Proving the ground-state spin of two spin-3/2 ions joined by a ligand at 135° as the crystal field varies

The cluster has eight orbitals and 10 electrons, with model parameters in eV:
- ions A and B: orbitals d₁, d₂ and d₃ at ε = −9.8; U = 5, J = 0.8
- ligand L: orbitals x and y at ε = −6; U = 4, J = 1.2
Each atom has Σ εᵢnᵢ + U Σ nᵢ↑nᵢ↓, plus Kanamori's (U − 5J/2)nᵢnⱼ − 2J Sᵢ·Sⱼ + J(c†ᵢ↑c†ᵢ↓cⱼ↓cⱼ↑ + h.c.) for each pair of its orbitals. The hopping −t Σσ (c†ᵢσ cⱼσ + h.c.) has t = 1.39 for A(d₁)–L(x); t = −1.39 for B(d₁)–L(x); t = 0.57 for A(d₁)–L(y) and B(d₁)–L(y).

Let H(λ) be this Hamiltonian with λ eV added to the levels of A(d₁) and B(d₁). E(S) is the finite model's lowest energy with 10 electrons and total spin S. Which spin is lowest at each point of 1 ≤ λ ≤ 2?

Lower bounds are rounded down, intervals where the spin is proved are rounded inwards, and those that contain a crossing outwards. Percentages come from the printed intervals.

Values on a grid prove nothing in between, but each E is a minimum of functions linear in λ, and so is concave. It therefore lies above the chord through any two lower bounds, between their points, and below the straight line ⟨H(λ)⟩ of any one trial state, whose slope is that state's occupation of the raised orbitals. The lower bounds below come from verified Cholesky factorizations (the numbers of multiplets are 1176 for S = 0 and 420 for S = 2; 7.4 s in all), and the lines from the lowest state at each point, rounded upwards.

λ | E(0) ≥ | line above E(0) | E(2) ≥ | line above E(2) | other spins ≥
1 | −54.4823 | −56.7741 + 2.292λ | −54.4305 | −56.7056 + 2.2752λ | −54.4657
1.5 | −53.3486 | −56.7152 + 2.2445λ | −53.3046 | −56.6492 + 2.2298λ | −53.3344
1.8 | −52.6790 | −56.6753 + 2.2203λ | −52.6392 | −56.6116 + 2.207λ | −52.6661
1.86 | −52.5459 | −56.6671 + 2.2158λ | −52.5395 | −55.3934 + 1.5345λ | −52.5333
2 | −52.2364 | −56.6478 + 2.2058λ | −52.3261 | −55.3544 + 1.5142λ | −52.2823

The lines above E(0) from λ = 1 and 1.5 meet at λ ≈ 1.240, at a height of −53.9320. The nearest rival chord, under the other spins, is at −53.9227 there and clears both ends too, so S = 0 on that whole interval. Between λ = 1.86 and 2, the chord under E(2) minus the line −56.6671 + 2.2158λ above E(0) goes from 0.006212 to −0.0906, which gives S = 0 from 1.86 up to 1.8689. Between λ = 2 and 1.86, the chord under E(0) minus the line −55.3544 + 1.5142λ above E(2) goes from 0.0896 to −0.007912, which gives S = 2 from 2 down to 1.872. The points were chosen one at a time, each near the middle of a long stretch that was still open. Using every interval's chords and the lines from its two ends, they decide this much:

point added | proved | share of the range left open
1 and 2 | S = 0 on (1, 1.15); S = 2 on (1.94, 2) | 79%
1.5 | S = 0 on (1, 1.6); S = 2 on (1.93, 2) | 33%
1.8 | S = 0 on (1, 1.84); S = 2 on (1.9, 2) | 6.0%
1.86 | S = 0 on (1, 1.8689); S = 2 on (1.8699, 2) | 0.10%

The singlet and the quintet cross somewhere in 1.8689 ≤ λ ≤ 1.8699. At λ = 1.86 their lines' slopes are 2.2158 and 1.5345, so raising λ favours the quintet.